First hole band in a continuum model of MoSe₂/WS₂ at 1°

Take a moiré period of 7.5 nm and a mass of 0.6 mₑ, rounded so that a wave p = (h, j), in reciprocal vectors 60° apart, costs 59|p|² = 59(h² + hj + j²) meV. Summing over g = (1, 0), (−1, 1), (0, −1), and with illustrative couplings, one valley's holes see −16 Σ cos(g·r + 55°). K is (1/3, 1/3). With bands E₁(k) ≤ E₂(k) ≤ …, bound the first one's width W and the gap Δ = min E₂ − max E₁.

Bounds not marked as approximate are rounded outwards (lower ones down, upper ones up), scaled squared distances up and margins down. Percentages and bounds on W and Δ come from the printed numbers.

The potential is at least −27.6, so H ≥ 59|p|² − 27.6. Using that on the waves beyond a cutoff, in the Schur complement, gives a lower matrix to set against Ritz's. At Γ and ±K, combine each wave with its turns by 120°, which takes (1, 0) to (−1, 1), and by 240°, weighted by 1, ωᵐ and ω²ᵐ, with ω = exp(2πi/3). H conserves this rotation index m, and the waves with |p|² ≤ 1/3 give these small matrices:

k | m | diagonal entry | lowest level ≤ | with more waves
Γ | 0 | 0 | 0 | [−5.0, −4.9]
Γ | 1 | – | – | [50.1, 50.2]
Γ | 2 | – | – | [50.1, 50.2]
K | 0 | 59/3 − 16 cos 55° ≈ 10.49 | 10.5 | [8.4, 8.5]
K | 1 | 59/3 − 16 cos 175° ≈ 35.61 | 35.7 | [29.8, 29.9]
K | 2 | 59/3 − 16 cos 295° ≈ 12.905 | 13.0 | [11.3, 11.4]

Time reversal gives −K the levels of K, with m = 1 and 2 exchanged. In the whole zone |k| ≤ 1/√3, and one lower matrix serves for all levels below 44 if the omitted waves lie higher:

waves | omitted waves at least | upper − lower for E₁ and E₂ at the corners
13 | 59(√4 − 1/√3)² − 27.6 ≈ 92 | up to about 1.3
19 | 59(√7 − 1/√3)² − 27.6 ≈ 225 | up to about 0.010

The symmetry k → −k, the rotations and a mirror with complex conjugation leave 1/12 of the zone, a triangle with corners Γ = (0, 0), M = (1/2, 0) and K = (1/3, 1/3). Cut it into cells, and let μ ≤ E₁ be the lower matrix's least eigenvalue. For any point c, μ − 59|k − c|² is concave in k, so its least value at the corners bounds the whole cell. With rounded entries, four triangles give E₁ ≥ −5.1:

corners | μ there | c | 59 × squared distance to c | least difference
Γ, (1/4, 0), (1/12, 1/12) | −5.0, −1.8, −3.9 | (0.02, 0) | 0.1, 3.2, 1.0 | −5.1
(1/12, 1/12), (1/4, 0), (1/6, 1/6) | −3.9, −1.8, −0.7 | (1/12, 1/12) | 0, 1.3, 1.3 | −3.9
(1/6, 1/6), M, K | −0.7, 4.8, 8.3 | (1/6, 1/6) | 0, 5.0, 5.0 | −0.7
(1/4, 0), M, (1/6, 1/6) | −1.8, 4.8, −0.7 | (0.25, 0.01) | 0.1, 3.6, 1.1 | −1.9

From above, freeze each cell's lowest state at its centre. Its energy is convex in k, so the corners prove E₁ ≤ 10.4:

corners | frozen state's energy there
Γ, M, (1/6, 1/6) | −4.3, 8.3, −0.5
(1/6, 1/6), (1/3, 1/12), (1/4, 1/4) | −0.5, 2.4, 4.5
(1/4, 1/4), (1/3, 1/12), K | 4.4, 2.7, 10.4
(1/3, 1/12), M, K | 3.4, 5.6, 10.0

E₂ is bounded from below like E₁, after adding to the lower matrix a large multiple of the projector on the centre's lowest state, which has rank one. Conversely, E₁ ≤ −4.957 at Γ, E₁ ≥ 8.400 at K and E₂ ≤ 11.370 at K, so Δ ≤ 2.970 and W ≥ 13.357. The slack is the distance to that, as a share of it. Now bisect the worst cell repeatedly, each half keeping its parent's bound if that is better. Here the corner values and distances aren't rounded.

triangles, at most | min E₁ ≥ | max E₁ ≤ | min E₂ ≥ | W ≤ | slack | time
4 | −5.0 | 10.4 | 10.1 | 15.4 | 15% | 69 ms
16 | −4.98 | 8.57 | 11.21 | 13.55 | 1.4% | 0.2 s
64 | −4.972 | 8.408 | 11.367 | 13.380 | 0.17% | 0.9 s

So 13.357 ≤ W ≤ 13.380 and 2.959 ≤ Δ ≤ 2.970 meV. The band is isolated, with Δ/W ≥ 0.22, and has m = 0, 0 and 0 at Γ, K and −K.

As the amplitude varies from its 16 meV, these are the lowest state's m and the least margin by which it lies below the next:

amplitude | Γ | K | −K
2 | 0, by 57 | 0, by 0.31 | 0, by 0.31
6 | 0, by 53 | 0, by 0.99 | 0, by 0.99
20 | 0, by 45 | 0, by 3.8 | 0, by 3.8
60 | 0, by 37 | 0, by 14 | 0, by 14